Two-sided bounds on the three lowest M = 0⁺ levels of charges −1, −1, +2 with masses 1.5, 1, ∞ in a plane

Particles 1, 2 and 3 have charges −1, −1, +2 and masses 1.5, 1, ∞, and move in a continuous plane, with 1/r potentials. With ħ = 1,
H = p₁²/3 + p₂²/2 − 2/r₁ − 2/r₂ + 1/r₁₂,
where r₁ and r₂ are measured from particle 3.
The M = 0⁺ sector has angular momentum 0 and even parity under reflection. Its continuum starts at E∞ = −12, the 1s energy of the pair (1, 3). Enclose its lowest levels E₁ ≤ E₂ ≤ E₃, relative to the binding energies Bₖ = E∞ − Eₖ.

Bounds and the final ranges are rounded outwards (lower ends down, upper ends up). Gaps, shortfalls and percentages in the text come from the printed numbers, unless stated otherwise.

Dropping the repulsion. Removing the positive term 1/r₁₂ lowers every level and leaves the hydrogenic energies −3/(n₁ − ½)² − 2/(n₂ − ½)², of which those with both particles above 1s lie in the continuum. So E₁ ≥ −20.0000 (1s1s), E₂ ≥ −12.8889 (1s2s), E₃ ≥ −12.3200 (1s3s) and E₄ ≥ −12.1633 (1s4s). Particle 1's orbital is named first. The radial functions begin 1s ∝ exp(−6r₁), 1s ∝ exp(−4r₂), 2s ∝ (1 − (8/3)r₂) exp(−(4/3)r₂), 3s ∝ (1 − 3.2r₂ + 1.28r₂²) exp(−0.8r₂) and 4s ∝ (1 − (24/7)r₂ + 1.96r₂² − 0.249r₂³) exp(−(4/7)r₂).

Bazley's projection. Part of the repulsion can be put back: summed over the lowest j of these states, Cauchy–Schwarz gives 1/r₁₂ ≥ Σ |m⟩(D⁻¹)ₘₙ⟨n| with Dₘₙ = ⟨m|r₁₂|n⟩. For 1s1s, 1s2s, 1s3s and 1s4s,
D ≈ [0.311, −0.0736, −0.0310, −0.0183; −0.0736, 1.76, −0.558, −0.241; −0.0310, −0.558, 4.75, −1.37; −0.0183, −0.241, −1.37, 9.25],
D⁻¹ ≈ [3.26, 0.152, 0.0441, 0.0169; 0.152, 0.604, 0.0800, 0.0279; 0.0441, 0.0800, 0.231, 0.0363; 0.0169, 0.0279, 0.0363, 0.114],
whose diagonal keeps 58%, 75%, 76% and 73% of their mean repulsions 5.63, 0.804, 0.302 and 0.157. Adding such a matrix, unrounded, to the j energies and diagonalizing gives the bounds below, for some of the j tried. States left out keep their energies, and are named in brackets where they set a bound.
j | up to | E₁ ≥ | E₂ ≥ | E₃ ≥ | E₄ ≥
1 | 1s1s | −16.7886 | −12.8889 (1s2s) | −12.3200 (1s3s) | −12.1633 (1s4s)
2 | 1s2s | −16.7607 | −12.3200 (1s3s) | −12.3104 | −12.1633 (1s4s)
3 | 1s3s | −16.7550 | −12.3114 | −12.1633 (1s4s) | −12.0988 (1s5s)
4 | 1s4s | −16.7529 | −12.3104 | −12.0988 (1s5s) | −12.0980
5 | 1s5s | −16.7519 | −12.3098 | −12.0980 | −12.0662 (1s6s)
6 | 1s6s | −16.7514 | −12.3096 | −12.0980 | −12.0474 (1s7s)
7 | 1s7s | −16.7510 | −12.3094 | −12.0979 | −12.0472
9 | 1s9s | −16.7507 | −12.3092 | −12.0979 | −12.0472

Temple and Lehmann. Take the bound on E₄ as ρ = −12.0472. No level lies between E₃ and ρ, so (H − E₃)(H + 12.0472) ≥ 0. Any ψ with ⟨H⟩ < −12.0472 and variance σ² then gives E₃ ≥ ⟨H⟩ − σ²/(−12.0472 − ⟨H⟩). Temple's bound uses the third Rayleigh–Ritz function, and Lehmann's the function that maximizes the right-hand side, among
ψ = P(Ω) exp(−6r₁ − 0.52r₂) + P(Ω − 2) exp(−6r₁ − 1.8r₂) + P(Ω − 1) exp(−6.9r₁ − 6.9r₂),
where each P(n) is a polynomial of degree n in r₁, r₂, r₁₂ (absent for n < 0). In a plane 1/r isn't square-integrable, so ‖Hψ‖ is finite only if the poles cancel. P is therefore restricted so that each term has the logarithmic slopes −6 in r₁, −4 in r₂ and 1.2 in r₁₂ at every contact where it doesn't vanish. The first that qualifies is, to three digits,
(1 − 3.48r₂ + 1.2r₁₂ − 4.176r₂r₁₂) exp(−6r₁ − 0.52r₂).
For φ = exp(−6r₁ − 0.52r₂), with θᵢ the angle at particle i,
Hφ/φ ≈ −12.1352 − 1.74/r₂ + 1/r₁₂,
[H, r₁₂]φ/φ ≈ −5/(6r₁₂) + 4 cos θ₁ + 0.52 cos θ₂,
so a factor 1 + 1.2r₁₂ cancels φ's pole at r₁₂ = 0. The table gives the Ritz upper bound, that function's variance, the two lower bounds, and the gap from Lehmann to Ritz.
Ω | terms | Ritz | σ² | Temple | Lehmann | gap/B₃ | seconds
3 | 10 | −12.083 | 0.0992 | −14.9 | −12.163 | 0.92 | 0.3
4 | 31 | −12.086 | 0.0148 | −12.47 | −12.116 | 0.34 | 0.5
5 | 68 | −12.0871 | 5.49e-4 | −12.101 | −12.0924 | 0.061 | 0.7
6 | 123 | −12.08718 | 1.63e-4 | −12.0913 | −12.0893 | 0.024 | 2
7 | 199 | −12.08718 | 6.27e-5 | −12.0888 | −12.08816 | 0.011 | 3
8 | 299 | −12.08718 | 3.77e-5 | −12.08813 | −12.08778 | 0.0069 | 8
At Ω = 4, by the unrounded values, Lehmann gives up about 0.0054 in ⟨H⟩ to cut σ² from 0.0148 to 0.00115. Interval arithmetic certifies −12.08778 ≤ E₃ ≤ −12.08718, and the upper bound gives the scale B₃ ≈ 0.08718.

Where the slack in E₃ is. By quadrature, each range of the larger distance holds these shares of the Ritz function's probability and variance:
max(r₁, r₂) | probability at Ω = 6 | σ² at Ω = 4 | σ² at Ω = 6
below 0.04 | < 0.1% | 4.1% | 13.8%
0.04 to 0.6 | 0.2% | 62.1% | 77.3%
0.6 to 9 | 55.3% | 30.3% | 8.5%
9 to 20 | 44.3% | 3.4% | 0.4%
above 20 | 0.2% | 0.1% | < 0.1%

Level 2. The lower bound on E₃, rounded down, now serves as ρ = −12.088, with
ψ = P(Ω) exp(−6r₁ − 0.51r₂) + P(Ω − 1) exp(−6.9r₁ − 6.9r₂). Its first term has Hφ/φ ≈ −12.130 − 1.745/r₂ + 1/r₁₂.
Ω | terms | Ritz | σ² | Temple | Lehmann | gap/B₂ | seconds
2 | 2 | −11.63 | 11.1 | – | – | – | 0.2
3 | 10 | −12.236 | 0.534 | −15.9 | −12.263 | 0.11 | 0.3
4 | 29 | −12.2525 | 0.139 | −13.10 | −12.2613 | 0.034 | 0.5
5 | 59 | −12.2559 | 0.0447 | −12.53 | −12.2605 | 0.018 | 0.6
6 | 102 | −12.2566 | 0.01054 | −12.320 | −12.2599 | 0.013 | 1
7 | 160 | −12.2567 | 0.00221 | −12.270 | −12.2590 | 0.0090 | 2
8 | 235 | −12.25679 | 5.84e-4 | −12.2603 | −12.2579 | 0.0043 | 4
Up to Ω = 2 the Ritz value exceeds −12.088, so no lower bound is given. At Ω = 3, by the unrounded values, Lehmann gives up about 0.12 in ⟨H⟩ to cut σ² from 0.534 to 0.00434. So −12.2579 ≤ E₂ ≤ −12.25679, and the upper bound gives the scale B₂ ≈ 0.2568.

Uncertified moments of three trial functions for E₂:
function | Ritz, Ω = 3 | Lehmann, Ω = 3 | Ritz, Ω = 8
⟨r₁⟩ | 0.1671 | 0.1667 | 0.1672
⟨r₂⟩ | 3.378 | 8.200 | 3.041
⟨r₁₂⟩ | 3.385 | 8.201 | 3.047
⟨1/r₁₂⟩ | 0.4463 | 0.1374 | 0.4582

Level 1. The lower bound on E₂, rounded down, now serves as ρ = −12.26, with
ψ = P(Ω) exp(−6r₁ − 4.7r₂) + P(Ω − 1) exp(−17r₁ − 17r₂). Its first term has Hφ/φ ≈ −23.045 + 0.35/r₂ + 1/r₁₂.
Ω | terms | Ritz | σ² | Temple | Lehmann | gap/B₁ | seconds
2 | 2 | −14.9 | 6.36 | −17.4 | −16.7 | 0.57 | 0.02
3 | 10 | −15.158 | 0.420 | −15.31 | −15.28 | 0.039 | 0.04
4 | 29 | −15.163 | 0.111 | −15.202 | −15.175 | 0.0038 | 0.07
5 | 59 | −15.1639 | 0.00740 | −15.1665 | −15.1651 | 3.8e-4 | 0.2
6 | 102 | −15.16396 | 0.00105 | −15.16433 | −15.16416 | 6.3e-5 | 0.5
7 | 160 | −15.163964 | 3.88e-4 | −15.16410 | −15.164046 | 2.6e-5 | 1
8 | 235 | −15.163964 | 1.90e-4 | −15.164030 | −15.164006 | 1.3e-5 | 3
So −15.164006 ≤ E₁ ≤ −15.163964, and the upper bound gives the scale B₁ ≈ 3.164.

Lehmann's bound on E₁ at Ω = 6, with other proved values of ρ, each rounded down, and its shortfall from the upper bound −15.163964:
level that ρ bounds, and how | ρ | E₁ ≥ | shortfall/B₁
E₂, no repulsion | −12.89 | −15.16421 | 7.8e-5
E₂, Bazley, j = 9 | −12.31 | −15.16416 | 6.2e-5
E₂, as above | −12.26 | −15.16416 | 6.2e-5

Bazley's slack. At j = 9, with an eigenvector of about 0.999 1s1s − 0.035 1s2s − 0.0097 1s3s − 0.0044 1s4s + …, the bound E₁ ≥ −16.7507 falls short of the best upper bound by 0.50 B₁. By the unrounded bounds, adding the single state 2s2s recovers 0.0051% of the shortfall and 2p2p 0.093%. Adding 2s3s recovers under 0.001%. These gains needn't add, and these states together recover 0.13%.

What follows. Far out, particle 2 feels −1/r, so B = 0.5/ν² defines an effective quantum number ν. The last 3 columns show how far each lower bound falls short of the best upper one, divided by that level's scale.
k | Bₖ | ν | no repulsion | Bazley | Lehmann
1 | 3.163964 to 3.164006 | 0.397 to 0.398 | 1.5 | 0.50 | 1.3e-5
2 | 0.25679 to 0.25790 | 1.392 to 1.396 | 2.5 | 0.20 | 0.0043
3 | 0.08718 to 0.08778 | 2.386 to 2.395 | 2.7 | 0.12 | 0.0069